Weighted clusters for a compass–Γ-type model on a bond-depleted body-centred cubic lattice, K = (1, 1), Γ = −0.3

Spins 1/2 with Pauli matrices σ = (X, Y, Z) sit on an infinite body-centred cubic lattice with 1/4 of its bonds removed. Its 3D cell has two sites (A1, A2), and A2(0,0,−1) is A2 shifted by (0,0,−1) cells. Each cell's six bonds form two symmetry classes:
class 1, K₁ = 1: x-bonds A1–A2, A1–A2(0,0,−1), A1–A2(1,1,0), A1–A2(1,1,−1) (making sheets)
class 2, K₂ = 1: y-bond A1–A1(1,0,0); z-bond A2–A2(0,1,0) (making chains)
H = Σ K σᵞᵢσᵞⱼ + Γ Σ (σᵅᵢσᵝⱼ + σᵝᵢσᵅⱼ) counts each bond once, with Γ = −0.3. Here γ is the bond's own axis, and α and β are the other two. Bound the ground-state energy per site, e.

Bounds are rounded outwards (lower ones down, upper ones up). Unless stated otherwise, gaps and percentages come from the printed numbers.

Let k₁, k₂ be the means of ⟨σᵞσᵞ⟩ over each class and g₁, g₂ those of ⟨σᵅσᵝ + σᵝσᵅ⟩ over each class. Then e = 2k₁ + k₂ − 0.6 g₁ − 0.3 g₂. A symmetry that permutes the bonds' axes permutes X, Y and Z with them, by a rotation that includes time reversal if the permutation is odd. One bond is diagonal in Bell states, with levels −1, −1, 1.6, 0.4. Term by term, e ≥ −3 × 1 = −3.0000.

Any state bounds e from above. These repeat a unit along the given cell vectors, perhaps with commuting or disjoint gates on top, so that interval arithmetic can evaluate them on the infinite lattice.
optimized unit | repeated by | e ≤
two unentangled spins | (1,0,0) (0,1,0) (0,0,1) | −2.0341
two spins with 6 commuting gates exp(−iθSᶻSᶻ), one a bond, in local axes | (1,0,0) (0,1,0) (0,0,1) | −2.0885
one 16-site cluster | (2,2,0) (1,−1,1) (1,−1,−1) | −2.0617
one 16-site cluster joined by four 4-site gates | (2,2,0) (1,−1,1) (1,−1,−1) | −2.0894

For Anderson's cluster bound, spread one cell's total couplings, 4 for k₁, 2 for k₂, −1.2 for g₁ and −0.6 for g₂, over the matching terms in a cluster, to make an operator W. Averaged over its symmetry copies, ⟨W⟩ = 2e in the ground state, so e ≥ λ/2 for its lowest eigenvalue λ. The weights can be tuned, and other terms added with weights that cancel over equivalent places, since neither changes that average. These are five of 35 clusters tried with tuned weights, each the best trade-off of bound and simplicity in its size range, except IV, picked as a weaker contrast:
I, a square with one of its 16 neighbours: A1, A2, A2(0,1,0), A1(−1,0,0), A1(−1,−1,0)
II, a class-1 square with three of its 16 neighbours: A1, A2, A1(0,0,1), A2(1,1,0), A2(0,1,0), A1(−1,0,0), A1(−1,0,1)
III, a class-2 bond with six of its ten neighbours: A1, A1(1,0,0), A1(−1,0,0), A1(2,0,0), A2(1,0,0), A2(1,1,0), A2(1,0,−1), A2(1,1,−1)
IV, a hexagon with two of its 20 neighbours: A1, A2, A2(0,−1,0), A1(0,−1,0), A2(1,0,0), A1(1,0,0), A1(−1,−1,0), A2(1,1,0)
V, A1 with its six neighbours and four further sites: A1, A1(1,0,0), A1(−1,0,0), A2, A2(0,0,−1), A2(1,1,0), A2(1,1,−1), A2(1,0,0), A2(0,1,0), A2(1,0,−1), A2(0,1,−1)

The table has certified lower bounds on e, with the number of free weights in brackets. The gap is from a row's best bound to the best trial state's energy, relative to that energy's magnitude, 2.0894.
cluster | sites | bonds by class | equal weights | tuned weights | added pair terms | added four-site terms | gap | seconds
I | 5 | 3+2 | −2.2491 | −2.2253 (6) | −2.1905 (54) | −2.1901 (108) | 4.8% | 0.7
II | 7 | 6+3 | −2.1996 | −2.1711 (6) | −2.1693 (63) | not run | 3.8% | 1
III | 8 | 4+5 | −2.2168 | −2.1547 (4) | −2.1507 (26) | not run | 2.9% | 0.7
IV | 8 | 6+4 | −2.1785 | −2.1773 (2) | −2.1693 (22) | not run | 3.8% | 0.4
V | 11 | 8+6 | −2.1598 | −2.1296 (4) | −2.1242 (53) | not run | 1.7% | 10
On V, tuned weights close 43% of the gap from −2.1598 and added pair terms 7.7%.

Number the sites of V from 1 to 11. Each row's terms share its weight evenly.
for | terms | equal weight | mean in a ground state of that W | tuned weight
k₁ | 1–4, 1–5, 1–6, 1–7 | 2 | −0.919 | 2.5
k₁ | 2–8, 2–10, 3–9, 3–11 | 2 | −0.920 | 1.5
k₂ | 1–2, 1–3 | 2/3 | −0.143 | 1.2
k₂ | 4–9, 5–11, 6–8, 7–10 | 4/3 | −0.320 | 0.8
g₁ | 1–4, 1–5, 1–6, 1–7 | −0.6 | 0.023 | −0.3
g₁ | 2–8, 2–10, 3–9, 3–11 | −0.6 | 0.022 | −0.9
g₂ | 1–2, 1–3 | −0.2 | 0.075 | −0.3
g₂ | 4–9, 5–11, 6–8, 7–10 | −0.4 | 0.196 | −0.3
Equal weights let k₂ be −0.320 on 4–9 but −0.143 on the equivalent 1–2. Tuning gives these two terms the weights 0.20 and 0.60, and both means become −0.217 in a mixture of the tuned W's lowest states. With these rounded weights, interval Cholesky factorization proves W ≥ −4.2607, so e ≥ −2.1304. The table's −2.1296 comes from a separate certificate, with the weights tuned to seven decimals.

That optimum still tells apart operators that the lattice makes equivalent. Added terms equalize the sets (a), (b) and (c) in turn, each the best of up to four tried, using five of the 49 further free weights.
set | added terms | mean just before its turn | weight
(a) | X₁Z₂, X₁Z₃ | 0.097 | 0.14
(a) | Z₁X₂, Z₁X₃ | 0.062 | −0.12
(a) | X₄Y₉, X₅Y₁₁, X₆Y₈, X₇Y₁₀ | 0.113 | 0.11
(a) | Y₆X₈, Y₄X₉, Y₇X₁₀, Y₅X₁₁ | 0.046 | −0.13
(b) | Z₁Y₄, Z₁Y₅, Z₁Y₆, Z₁Y₇ | −0.024 | 0.06
(b) | Z₂Y₈, Z₃Y₉, Z₂Y₁₀, Z₃Y₁₁ | −0.088 | −0.06
(c) | Y₁Z₈, Y₁Z₉, Y₁Z₁₀, Y₁Z₁₁ | −0.047 | 0.1
(c) | Y₂Z₆, Y₂Z₇, Y₃Z₄, Y₃Z₅ | −0.076 | −0.1
The eight earlier weights are now 3.26, 0.74, 1.22, 0.78, −1.05, −0.15, −0.31, −0.29. With this rounding, W ≥ −4.2494, so e ≥ −2.1247, a gain of 0.0057. With unrounded weights, the three steps bring 66%, 19% and 15% of the gain. The table's −2.1242 comes from a separate certificate, with all 53 free weights tuned to seven decimals.

The best lower bound is the table's entry for V with added pair terms, whose certificate isn't printed. So −2.1242 ≤ e ≤ −2.0894, which is 0.0553 to 0.0901 below the unentangled state's −2.0341. Diagonalizing 16 sites with periods (2,2,0) (1,−1,1) (1,−1,−1) gives an uncertified −2.0956.
uncertified mean | optimum of cluster V | best trial state | difference × coefficient in e
k₁ | −0.9290 | −0.9617 | −0.0654
k₂ | −0.2079 | −0.1180 | 0.0899
g₁ | 0.0185 | −0.0084 | 0.0161
g₂ | 0.1567 | 0.1770 | −0.0061
The last column adds up to 0.0345, which differs from cluster V's gap of 0.0348 owing to rounding.

Retuning cluster III, without added terms, at other values of Γ gives these bounds, beside its uncertified means:
Γ | e ≥ | k₁ | k₂ | g₁ | g₂
−0.9 | −2.8066 | −0.07 | −0.99 | 0.93 | 0.004
−0.7 | −2.4716 | −0.30 | −0.87 | 0.69 | 0.05
−0.5 | −2.2574 | −0.67 | −0.55 | 0.30 | 0.13
−0.1 | −2.1122 | −0.93 | −0.25 | 0.03 | 0.05
0.1 | −2.1124 | −0.93 | −0.25 | −0.03 | −0.05
0.5 | −2.2776 | −0.81 | −0.24 | −0.17 | −0.48
Used as a trial state at another Γ, the original ground state has energy e + (2g₁ + g₂)(Γ + 0.3), which can't be below that row's bound. Since e ≤ −2.0894, Γ = 0.1 gives 2g₁ + g₂ ≥ (−2.1124 + 2.0894)/0.4 ≥ −0.058 and Γ = −0.5 gives 2g₁ + g₂ ≤ (−2.2574 + 2.0894)/(−0.2) ≤ 0.840.